Four spinless fermions on a ring with two barriers

Four spinless fermions (ħ = m = 1) move in the continuum on a ring of circumference 8, with −4 ≤ x ≤ 4, in the potential v(x) = 0.5χ[−1.5, −0.5] + χ[0.5, 1.5], where χ is 1 on its interval and 0 elsewhere. They have the Gaussian repulsion w(r) = 4 exp(−4r²) along the chord r = (8/π)|sin(πΔx/8)|. E is the lowest level without flux. What does a flux Φ of half a quantum do?

Bounds, including those on one-particle levels, are rounded outwards (lower ones down, upper ones up). Gaps come from the printed numbers.

The lowest one-particle levels are:
Φ | orbital | free wavenumber | energy to first order in v | certified at least
0 | 1 | 0 | 0 + 0.188 | 0.095
0 | 2, 3 | ±(1/4)π | 0.308 + 0.188 ± 0.056 | 0.424, 0.561
0 | 4, 5 | ±(1/2)π | 1.234 + 0.188 ± 0.119 | 1.296, 1.557
0 | 6, 7 | ±(3/4)π | 2.776 + 0.188 ± 0.019 | 2.943, 3.013
½ | 1, 2 | ±(1/8)π | 0.077 + 0.187 ± 0.136 | 0.110, 0.325
½ | 3, 4 | ±(3/8)π | 0.694 + 0.188 ± 0.110 | 0.791, 0.959
½ | 5, 6 | ±(5/8)π | 1.928 + 0.188 ± 0.066 | 2.040, 2.226
Dropping w gives E ≥ 0.095 + 0.424 + 0.561 + 1.296 = 2.376.

A preliminary trial state gives E ≤ 2.66. Bazley's inequality w ≥ P[P(w + c)⁻¹P]⁻¹P − c holds for any projection P and shift c > 0. If P keeps the orbital products with energy under the cutoff 2.66 + 6c, all others stay at or above 2.66, and a finite matrix gives the bound. Projected singly, the pairs in the orbitals (1,2,3,4), even or odd under exchange, would trade means for harmonic means:
pair | number | ⟨w⟩ | 1/⟨1/(w + 0.1)⟩ − 0.1
(1,2) odd | 1 | 0.478 − 0.449 ≈ 0.029 | 0.004
(1,3) odd | 1 | 0.299 − 0.277 ≈ 0.022 | 0.003
(1,4) odd | 1 | 0.452 − 0.383 ≈ 0.069 | 0.011
(2,3) odd | 1 | 0.281 − 0.226 ≈ 0.055 | 0.008
(2,4) odd | 1 | 0.456 − 0.381 ≈ 0.075 | 0.011
(3,4) odd | 1 | 0.475 − 0.415 ≈ 0.060 | 0.009
First order is about 2.376 + 0.029 + 0.022 + 0.069 + 0.055 + 0.075 + 0.060 ≈ 2.686. The cutoff 3.26 keeps two states and gives 2.427. The best trial state's main configurations in the first eight orbitals have these uncertified weights.
orbitals | energy | in that matrix's lowest state | in the best trial state
(1,2,3,4) | 0.095 + 0.424 + 0.561 + 1.296 = 2.376 | 1.0000 | 0.9909
(1,2,4,5) | 0.095 + 0.424 + 1.296 + 1.557 = 3.372 | left out | 0.0011
(1,3,4,6) | 0.095 + 0.561 + 1.296 + 2.943 = 4.895 | left out | 0.0009
(1,3,4,5) | 0.095 + 0.561 + 1.296 + 1.557 = 3.509 | left out | 0.0008
(1,4,6,7) | 0.095 + 1.296 + 2.943 + 3.013 = 7.347 | left out | 0.0006
(1,2,4,7) | 0.095 + 0.424 + 1.296 + 3.013 = 4.828 | left out | 0.0005
(1,3,5,7) | 0.095 + 0.561 + 1.557 + 3.013 = 5.226 | left out | 0.0005
all others | – | under 0.0005 | 0.0047

Rayleigh–Ritz gives upper bounds, and gaps are relative to w's effect, 0.267.
c | cutoff | states | lower | upper | gap | time
0.1 | 3.26 | 2 | 2.42 | 2.69 | 101% | 20 ms
0.3 | 4.46 | 7 | 2.47 | 2.69 | 82% | 30 ms
0.7 | 6.86 | 29 | 2.53 | 2.68 | 56% | 30 ms
1.5 | 11.66 | 132 | 2.597 | 2.653 | 21% | 50 ms
3 | 20.66 | 518 | 2.632 | 2.646 | 5.2% | 0.15 s
5 | 32.66 | 1504 | 2.6415 | 2.6434 | 0.71% | 1.2 s
At the fixed cutoff 20.66, c = 0.15 gives 2.582, c = 1.5 gives 2.625, c = 3 gives 2.632 and c = 3.3 gives only the omitted states' 20.66 − 6 × 3.3 = 0.86. Altogether 2.6415 ≤ E ≤ 2.6434.

The same method encloses the other state.
state | bound without w | main orbitals and weight | lower | upper | minus E
lowest level at Φ = ½ | 2.185 | (1,2,3,4), 99% | 2.4632 | 2.4652 | [−0.1802, −0.1763]
The flux lowers the ground state by between 0.1763 and 0.1802.

Other repulsions give:
w | ground state at Φ = 0 | at Φ = ½ | shift
0.4 exp(−4r²) | [2.40792, 2.40821] | [2.21915, 2.21945] | [−0.18906, −0.18847]
exp(−4r²) | [2.4506, 2.4521] | [2.2638, 2.2654] | [−0.1883, −0.1852]
2 exp(−4r²) | [2.5165, 2.5210] | [2.3326, 2.3374] | [−0.1884, −0.1791]
6 exp(−4r²) | [2.733, 2.754] | [2.559, 2.581] | [−0.195, −0.152]